Saturation field of competing exchange on the simplex-decorated NbO net, J = (0.8, 1, −2)

Spins 1/2 sit on the infinite NbO net with every site replaced by a fully connected group of sites, one for each of its bonds. Its 3D cell has twelve sites (A1 to A12), and A7(−1,−1,0) is A7 shifted by (−1,−1,0) cells. Each cell's 24 bonds form three symmetry classes:
class 1, J₁ = 0.8: A1–A3, A1–A4, A2–A3, A2–A4, A5–A6, A5–A8, A6–A7, A7–A8, A9–A10, A9–A12, A10–A11, A11–A12 (making squares)
class 2, J₂ = 1: A1–A2, A3–A4, A5–A7, A6–A8, A9–A11, A10–A12 (making dimers)
class 3, J₃ = −2: A1–A7(−1,−1,0), A2–A5, A3–A9, A4–A11(−1,0,−1), A6–A10(0,1,0), A8–A12(0,0,−1) (making dimers)
H = Σ J Sᵢ·Sⱼ − h Σ Sᶻᵢ counts each bond once, with ħ = 1. Bound h*, the least h at which the fully polarized state is a ground state.

Bounds are rounded outwards (lower ones down, upper ones up), and a tiny safety margin can shift even round values. Gaps come from the printed bounds.

Let p₁, p₂, p₃ average the singlet projector Π = 1/4 − S·S by class, and n average ν = 1/2 − Sᶻ. A cell's energy exceeds the polarized state's by −9.6 p₁ − 6p₂ + 12p₃ + 12hn. Since 0 ≤ Πᵢⱼ ≤ νᵢ + νⱼ, and the antiferromagnetic couplings sum to 2.6 at A1, h* ≤ 2.6.

Give a magnon, or one flipped spin, the amplitudes u = 1, −1, 0, 0, −1, 0, 1, 0, 0, 0, 0, 0 on A1, A2, A3, A4, A5, A6, A7, A8, A9, A10, A11, A12 in every cell. A bond's Π is then (Δu)²/2, and by class Σ(Δu)² is 8 × 1² = 8, 2 × 2² = 8 and 0. So h* ≥ (0.8 × 8 + 8)/(2 × 4) = 9/5 = 1.8.

A search for compact bound states of two, three or four magnons found none that beats one magnon.

Spread the coefficients of −9.6 p₁ − 6p₂ + 12p₃ + 12hn over a cluster to make an operator W, perhaps with added terms whose weights cancel over equivalent places. If W ≥ 0, then summing its symmetry copies shows that no state lies below the polarized one, so h* ≤ h. Here is one of 12 clusters tried with tuned weights, the best trade-off of bound and simplicity in its size range:
I, a class-2 bond with its four neighbours: A1, A2, A3, A4, A5, A7(−1,−1,0)
The table has the best h at which a search by Newton's method certified each, to 0.001, with the number of free weights in brackets.
cluster | sites | equal weights | tuned weights | added pair terms | added three-site terms | gap relative to 1.800 | seconds
I | 6 | 2.701 | 1.801 (3) | 1.801 (5) | 1.801 (8) | 0.056% | 0.9

At h = 1.81, number the sites of I from 1 to 6 and share out these weights evenly:
Π, class 1, total −9.6: −9.6 over 1–3, 1–4, 2–3, 2–4
Π, class 2, total −6: −3 over 1–2; −3 over 3–4
Π, class 3, total 12: 12 over 1–6, 2–5
ν, total 21.72: 10.85 over 1, 2; 10.83 over 3, 4; 0.04 over 5, 6
With 1 to 6 flipped spins, W's lowest levels are 0.015, 0.48, 1.7, 4.5, 11, 22. Interval Cholesky factorization proves W ≥ 0.014 outside the polarized state, where it vanishes, so h* ≤ 1.81. The table's 1.801 comes from a separate certificate at that h, with the weights tuned to seven decimals.

The best upper bound is the table's entry for I with tuned weights, whose certificate isn't printed. So 1.800 ≤ h* ≤ 1.801. The two sides are only 0.001 apart.